SU(4) electrons at fillings 1/2, 3/5 and 3/2 of the n = 1 Landau level, between two metal gates

Electrons with four degenerate flavours on the infinite plane are confined to the n = 1 Landau level, with ν particles per flux quantum. Lengths are in magnetic lengths ℓ, and energies in e²/ℓ. Metal planes lie at distance 2 on both sides. The pair potential is v(r) = Σⱼ (−1)ʲ/√(r² + 16j²), summed over all integers j, with transform v̂(k) = 2π tanh(2k)/k. The level's form factor is F = 1 − (1/2)x, with x = k². We bound ε, the least interaction energy per particle less the uniform mean field, over all flavour states, in this projected model.

Bounds are rounded outwards: lower ones and their terms down, and upper ones (the trial states' energies) up. Gaps and percentages come from the printed numbers.

The guiding centres Rⱼ have a structure factor s = ⟨|Σⱼ exp(ik·Rⱼ)|²⟩/N ≥ 0, averaged over angles and without the mean density's peak. Write x = k² and [f] = ∫s f exp(−x/2) dx. A particle has on average aₘ = 2ν − 2(−1)ᵐ + [Lₘ] ≥ 0 partners of relative angular momentum m, with Laguerre's Lₘ(x). Swapping a pair's flavours gives −(−1)ᵐ, so the SU(4) generators' structure factor, also nonnegative, has moments [Lₘ]′ = 15/2 − (5/4)aₘ for even m and −15/2 + (3/4)aₘ for odd m. With U = (1 − (1/2)x)² v̂/(4π), ε = ε₀ + [U]/2, where ε₀ = −½∫U exp(−x/2) dx = −0.32613, rounded down. Since s ≥ 0, any W ≤ U has [W] ≤ [U], and any Y ≥ 0 has [Y] ≥ 0. A certificate is a W whose moment the constraints bound from below. Interval arithmetic proves each inequality for all x > 0.

ν = 1/2.
W = 0.09685L₀ − 0.000075L₁ + 0.094275L₂ + 0.010825L₃ = 0.201875 − 0.22095x + 0.12675x²/2 − 0.010825x³/6 ≤ U
Y = 0.0002L₀ − 0.0001L₁ + 0.0001L₂ − 0.0001L₃ = 0.0001 + 0.0002x − 0.0002x²/2 + 0.0001x³/6 ≥ 0

x | 0.5 | 1 | 2.2 | 4 | 7 | 10 | 15
U | 0.3534 | 0.1205 | 0.0034 | 0.2498 | 1.181 | 2.530 | 5.454
W | 0.1070 | 0.0425 | 0.0033 | 0.2166 | 1.142 | 2.526 | 5.058
Y | 0.0002 | 0.0002 | 0.0002 | 0.0004 | 0.0023 | 0.0088 | 0.0369

So [W] − [Y]′ = 0.357 − 0.40375ν + 0.0971a₀ + 0.0944a₂ + 0.0109a₃, and ε ≥ −0.32613 + 0.07756 = −0.24857.

ν = 3/5.
W = 0.0937L₀ + 0.0913L₂ + 0.009L₃ = 0.194 − 0.2096x + 0.1183x²/2 − 0.009x³/6 ≤ U

x | 0.5 | 1 | 2.1 | 4 | 7 | 11.4 | 15
U | 0.3534 | 0.1205 | 0.0009 | 0.2498 | 1.181 | 3.271 | 5.454
W | 0.1038 | 0.0421 | 0.0008 | 0.2060 | 1.111 | 3.269 | 5.296

So [W] = 0.352 − 0.388ν + 0.0937a₀ + 0.0913a₂ + 0.009a₃, and ε ≥ −0.32613 + 0.05960 = −0.26653.

ν = 3/2. No short certificate was found that gains much.

Upper bounds come from Hartree–Fock states with full flavours and one partly filled. Uniform occupation f of a flavour gives its particles fε₀.

State | ν = 1/2 | ν = 3/5 | ν = 3/2
uniform occupation | −0.1630 | −0.1956 | −0.2717
stripes | −0.2134 (period 5) | −0.2351 (period 4.9) | −0.2885 (period 5)
triangular Wigner crystal | −0.2061 | −0.2341 (of holes) | −0.2861
triangular crystal of 2-particle bubbles | −0.2148 | −0.2379 (of holes) | −0.2890
triangular crystal of 3-particle bubbles | −0.2095 | −0.2269 (of holes) | −0.2872

Optimized lower bounds follow, first from the pair constraints up to a given m, and last with one group of them left out.

Constraints | ν = 1/2 | ν = 3/5 | ν = 3/2 | Time
s ≥ 0 alone | −0.3262 | −0.3262 | −0.3262 | –
m ≤ 1 | −0.3262 | −0.3262 | −0.3262 | 0.07 s
m ≤ 3 | −0.2466 | −0.2665 | −0.3262 | 0.1 s
m ≤ 5 | −0.2466 | −0.2665 | −0.3262 | 0.2 s
m ≤ 7 | −0.2466 | −0.2664 | −0.3262 | 0.1 s
m ≤ 11 | −0.2466 | −0.2664 | −0.3262 | 0.2 s
m ≤ 15 | −0.2465 | −0.2664 | −0.3262 | 0.2 s
m ≤ 19 | −0.2465 | −0.2664 | −0.3262 | 0.3 s
m ≤ 18 without aₘ ≥ 0 | −0.3262 | −0.3262 | −0.3262 | –
m ≤ 19 without the flavour channel | −0.2465 | −0.2664 | −0.3262 | –

With gaps relative to the best trial energy:
At ν = 1/2, −0.2465 ≤ ε ≤ −0.2148 (15%); at maximal polarization, the pair constraints of the one partly filled flavour give ε ≥ −0.2457.
At ν = 3/5, −0.2664 ≤ ε ≤ −0.2379 (12%); at maximal polarization, the pair constraints of the one partly filled flavour give ε ≥ −0.2589.
At ν = 3/2, −0.3262 ≤ ε ≤ −0.2890 (13%); at maximal polarization, the pair constraints of the one partly filled flavour give ε ≥ −0.2993.

The first amplitudes at the relaxations' optima are uncertified, and 0 means under 0.0005. They're left out for ν = 3/2.

m | 0 | 1 | 2 | 3 | 4 | 5 | 6 | 7
pseudopotential Vₘ | 0.333 | 0.160 | 0.213 | 0.0940 | 0.0563 | 0.0370 | 0.0256 | 0.0183
ν = 1/2: aₘ with pair constraints | 0 | 1.34 | 0 | 0 | 0.44 | 5.48 | 0 | 0.88
in the best trial state | 0 | 1.45 | 0 | 1.64 | 0 | 2.28 | 0 | 2.47
ν = 3/5: aₘ with pair constraints | 0 | 1.96 | 0 | 0 | 1.94 | 4.23 | 0 | 0
in the best trial state | 0 | 2.09 | 0 | 1.91 | 0 | 2.45 | 0 | 2.71